A lower bound from overlapping impurity models for a 12-site piece of the triangular lattice in the Hubbard model

The sites, with one orbital each, lie on a triangular grid:

   1
 2   3           4
       5   6   7   8
     9  10  11
              12

The 17 nearest-neighbour bonds are 1–2–3, 5–6–7–8, 9–10–11–12, 1–3, 3–5, 4–7, 4–8, 5–9, 5–10, 6–10, 6–11 and 7–11. The Hamiltonian is H = −t Σ hᵢⱼ + U Σ nᵢ↑nᵢ↓, where hᵢⱼ = Σσ (c†ᵢσ cⱼσ + h.c.) hops along a bond. Here t = −1 and U = 4, so energies are in units of |t|.

We bound E₀, the lowest energy of this finite lattice model with 12 electrons, by writing H as small impurity models plus free electrons.

Bounds are rounded outwards (lower ones down, upper ones up). Gaps and their percentages come from the printed numbers.

The one-electron levels are −2.049, −2.028, −1.217, −1 (three times), −0.353, 0.115, 1.032, 1.862, 2.254 and 3.385, so 12 free electrons close a shell below a gap of 0.647. The best determinant found, which breaks spin symmetry with |n↑ − n↓| up to 0.86, gives −6.129 and a Lanczos vector of spin 0 over 853,776 determinants gives E₀ ≤ −7.638. The difference, 1.509, serves as the correlation energy.

Let P be the spin-summed density matrix of free electrons at a temperature τ. For τ = 1, the best of seven tried for single sites, the chemical potential is −0.17 and the occupations, each rounded from its full value, are 1.74, 1.73, 1.48, 1.39 (×3), 1.09, 0.86, 0.46, 0.23, 0.16 and 0.06. In P, site i is tied to just one other orbital, its bath fᵢ ∝ Σ Pᵢⱼcⱼ over j ≠ i. Since 4n↑n↓ = 2(n − 1)² + 2(n − 1), we take from H, for each site, the two-orbital piece 2(nᵢ − 1)² − vΣσ(c†ᵢσfᵢσ + h.c.) + a(nᵢ − 1) + b(Σσ f†ᵢσfᵢσ − 1), with fᵢ normalized. What remains has no interaction, and the lowest energies of all the parts add up to a lower bound, although the fᵢ overlap. A piece's lowest energy is taken over all electron numbers. Below, fᵢ is row i of 100P, rounded and without its smallest entries, for the first of the equivalent sites; v, a and b are tuned; and the slack is the piece's mean in the symmetry-averaged trial state less its bound.

sites | fᵢ ∝ | v | a | b | energy ≥ | slack
1, 2 | −40c₂ − 38c₃ + 3c₅ + 2c₆ + 2c₉ | 0.55 | 0.25 | 0.35 | −0.4873 | 0.091
3 | −38c₁ − 38c₂ − 35c₅ + 4c₁₀ + 3c₁₁ + 2c₉ | 0.67 | 0.35 | 0.48 | −0.6733 | 0.138
4, 8 | −41c₈ − 36c₇ + 4c₆ + 4c₁₁ + 3c₁₀ + 2c₁₂ | 0.55 | 0.26 | 0.35 | −0.4872 | 0.102
5 | −35c₃ − 35c₉ − 32c₁₀ − 30c₆ + 7c₁₁ + 4c₇ + 4c₁₂ + 3c₁ + 3c₂ | 0.7 | 0.43 | 0.51 | −0.7237 | 0.136
6 | −32c₇ − 32c₁₁ − 30c₅ − 30c₁₀ + 6c₉ + 4c₄ + 4c₈ + 4c₁₂ + 2c₁ + 2c₂ | 0.76 | 0.43 | 0.58 | −0.8216 | 0.167
7 | −36c₄ − 36c₈ − 32c₆ − 32c₁₁ + 5c₉ + 4c₅ + 4c₁₀ + 2c₁₂ | 0.73 | 0.27 | 0.56 | −0.7763 | 0.190
9 | −36c₁₀ − 35c₅ + 6c₆ + 5c₇ + 5c₁₁ + 2c₁ + 2c₂ + 2c₃ | 0.5 | 0.36 | 0.24 | −0.4151 | 0.148
10 | −36c₉ − 32c₅ − 30c₆ − 30c₁₁ + 4c₃ + 4c₇ + 3c₄ + 3c₈ + 2c₁₂ | 0.65 | 0.24 | 0.47 | −0.6457 | 0.148
11 | −40c₁₂ − 32c₆ − 32c₇ − 30c₁₀ + 7c₅ + 5c₉ + 4c₄ + 4c₈ + 3c₃ | 0.73 | 0.35 | 0.38 | −0.7698 | 0.138
12 | −40c₁₁ + 4c₅ + 4c₆ + 2c₄ + 2c₇ + 2c₈ + 2c₁₀ | 0.39 | 0.58 | 0.05 | −0.2819 | 0.079

The 12 pieces add up to at least −7.0564. H's one-body matrix less theirs has eigenvalues e = −1.5019, −1.3751, −0.8316, −0.6890, −0.6437, −0.6377, −0.6365, −0.6344, −0.6343, −0.5547, −0.5142 and −0.0469, and the remainder is Σ e(n − 1) over those orbitals. With 12 electrons Σ e(n − 1) is at least −2.658, so E₀ ≥ −2.658 − 7.0564 = −9.7144. The 12 pieces' slacks add up to 1.530, which is 74% of the 2.0764 between this and the upper bound. The pieces take so much hopping that the gap at the Fermi level shrinks from 0.647 to almost nothing in the remainder.

With P unrounded, τ sets how far the baths reach. A piece can also be a bond with its baths (orthogonalized to it and each other), any one-body terms and tuned shares of U. Each bound is found and verified in about 0.2 s for sites and 1.3 s for bonds, and gaps are shares of the correlation energy.

τ | neighbours' share of Σ Pᵢⱼ², i ≠ j | E₀ ≥ from 12 sites | gap | E₀ ≥ from 17 bonds | gap
0.1 | 82% | −11.197 | 236% | −8.776 | 75%
0.2 | 86% | −10.718 | 204% | −8.760 | 74%
0.3 | 89% | −10.256 | 173% | −8.740 | 73%
0.5 | 94% | −9.800 | 143% | −8.647 | 67%
0.7 | 96% | −9.714 | 138% | −8.544 | 60%
1 | 98% | −9.677 | 135% | −8.464 | 55%
2 | 99.8% | −9.719 | 138% | −8.488 | 56%

Without baths, the bounds and gaps are −15.801 (541%) for sites, −13.820 (410%) for bonds, −10.190 (169%) for triples and −9.048 (93%) for connected sets of four. At best, −8.464 ≤ E₀ ≤ −7.638. At other U, the best of those temperatures give:

U | best determinant | E₀ ≤ | τ | E₀ ≥ from sites | gap | τ | E₀ ≥ from bonds | gap
0.5 | −15.0174 | −15.0665 | 0.1 | −15.1748 | 221% | 0.1 | −15.0957 | 59%
1 | −13.457 | −13.658 | 0.3 | −14.045 | 193% | 0.1 | −13.766 | 54%
2 | −10.388 | −11.193 | 0.5 | −12.217 | 127% | 0.7 | −11.576 | 48%
8 | −3.202 | −4.318 | 2 | −6.740 | 217% | 2 | −5.189 | 78%